Testing six moments of three qubits

X, Y, Z are Pauli matrices. Does any state have these means?
  (a) ⟨Z₁⟩ = −1, ⟨X₁Z₃⟩ = 0.4, ⟨X₂Z₃⟩ = −0.4, ⟨Z₁Z₂⟩ = −0.6, ⟨X₁Z₂Z₃⟩ = 0.4, ⟨Z₁X₂Z₃⟩ = 0.4
  (b) ⟨Z₁⟩ = −0.9, ⟨X₁Z₃⟩ = 0.4, ⟨X₂Z₃⟩ = 0.5, ⟨Z₁Z₂⟩ = −0.7, ⟨X₁Z₂Z₃⟩ = 0.4, ⟨Z₁X₂Z₃⟩ = −0.5
  (c) ⟨Z₁⟩ = −0.4, ⟨X₁Z₃⟩ = 0.1, ⟨X₂Z₃⟩ = −0.1, ⟨Z₁Z₂⟩ = 0.4, ⟨X₁Z₂Z₃⟩ = 0.7, ⟨Z₁X₂Z₃⟩ = 0.5
  (d) ⟨Z₁⟩ = −0.1, ⟨X₁Z₃⟩ = −0.6, ⟨X₂Z₃⟩ = −0.2, ⟨Z₁Z₂⟩ = −0.2, ⟨X₁Z₂Z₃⟩ = −1, ⟨Z₁X₂Z₃⟩ = 0.6

(a) For A = x₁ + x₂·iY₁X₂ + x₃·Z₁Z₂ + x₄·X₁Z₃ + x₅·iY₁Z₃ with real x, every state has ⟨A†A⟩ = xᵀMx ≥ 0. Here Mᵢⱼ is the real part of ⟨Oᵢ†Oⱼ⟩, for the operators O in A:
  M₁₁ = 1; M₁₂ = 0; M₁₃ = ⟨Z₁Z₂⟩; M₁₄ = ⟨X₁Z₃⟩; M₁₅ = 0
  M₂₂ = 1; M₂₃ = 0; M₂₄ = −⟨Z₁X₂Z₃⟩; M₂₅ = ⟨X₂Z₃⟩
  M₃₃ = 1; M₃₄ = 0; M₃₅ = ⟨X₁Z₂Z₃⟩
  M₄₄ = 1; M₄₅ = −⟨Z₁⟩
  M₅₅ = 1
With the given numbers, M = [[1, 0, −0.6, 0.4, 0], [0, 1, 0, −0.4, −0.4], [−0.6, 0, 1, 0, 0.4], [0.4, −0.4, 0, 1, 1], [0, −0.4, 0.4, 1, 1]]. No principal 2 × 2 minor is negative. Completing squares,
  5xᵀMx = (1/5)(5x₁ − 3x₃ + 2x₄)² + (1/5)(5x₂ − 2x₄ − 2x₅)² + (1/20)(8x₃ + 3x₄ + 5x₅)² + (1/1180)(59x₄ + 69x₅)² − (64/59)x₅².

The squared forms are independent, so a negative coefficient makes xᵀMx negative for some x, and no state has these means. For example, A = 1 − Z₁Z₂ − 3X₁Z₃ + 3iY₁Z₃ demands 20 − 2⟨Z₁Z₂⟩ − 6⟨X₁Z₃⟩ − 6⟨X₁Z₂Z₃⟩ + 18⟨Z₁⟩ ≥ 0, but 20 − 2·(−0.6) − 6·0.4 − 6·0.4 + 18·(−1) = −1.6.

(b) With the given numbers, M = [[1, 0, −0.7, 0.4, 0], [0, 1, 0, 0.5, 0.5], [−0.7, 0, 1, 0, 0.4], [0.4, 0.5, 0, 1, 0.9], [0, 0.5, 0.4, 0.9, 1]]. Completing squares,
  10xᵀMx = (5/2)(2x₂ + x₄ + x₅)² + (1/10)(10x₁ − 7x₃ + 4x₄)² + (1/30)(8x₃ + 13x₄ + 15x₅)² + (1/15)(−5x₃ + 2x₄)² + (13/10)x₃².

No square has a negative coefficient, which proves nothing by itself. But the means are those of |↑↑↑⟩ + 4|↓↑↑⟩ + |↓↑↓⟩ + |↓↓↑⟩ − |↓↓↓⟩ (with Z = 1 on ↑), of squared norm 20.

(c) With the given numbers, M = [[1, 0, 0.4, 0.1, 0], [0, 1, 0, −0.5, −0.1], [0.4, 0, 1, 0, 0.7], [0.1, −0.5, 0, 1, 0.4], [0, −0.1, 0.7, 0.4, 1]]. Completing squares,
  10xᵀMx = (1/10)(10x₁ + 4x₃ + x₄)² + (1/10)(10x₂ − 5x₄ − x₅)² + (1/210)(42x₃ − 2x₄ + 35x₅)² + (1/3660)(115x₄ + 122x₅)² + (6435/1708)x₄².

The means pass, and are those of |↑↑↑⟩ − 2|↑↑↓⟩ + |↑↓↓⟩ + 2|↓↑↑⟩ + |↓↑↓⟩ + 3|↓↓↓⟩, of squared norm 20.

(d) With the given numbers, M = [[1, 0, −0.2, −0.6, 0], [0, 1, 0, −0.6, −0.2], [−0.2, 0, 1, 0, −1], [−0.6, −0.6, 0, 1, 0.1], [0, −0.2, −1, 0.1, 1]]. Completing squares,
  10xᵀMx = (2/5)(5x₁ − x₃ − 3x₄)² + (2/5)(5x₂ − 3x₄ − x₅)² + (1/70)(−6x₃ + 14x₄ − x₅)² + (1/11130)(318x₃ − 353x₅)² − (256/159)x₅².

No state has these means: A = 1 + iY₁X₂ + 2Z₁Z₂ + X₁Z₃ + 2iY₁Z₃ demands 11 + 4⟨Z₁Z₂⟩ + 2⟨X₁Z₃⟩ − 2⟨Z₁X₂Z₃⟩ + 4⟨X₂Z₃⟩ + 8⟨X₁Z₂Z₃⟩ − 4⟨Z₁⟩ ≥ 0, but 11 + 4·(−0.2) + 2·(−0.6) − 2·0.6 + 4·(−0.2) + 8·(−1) − 4·(−0.1) = −0.6.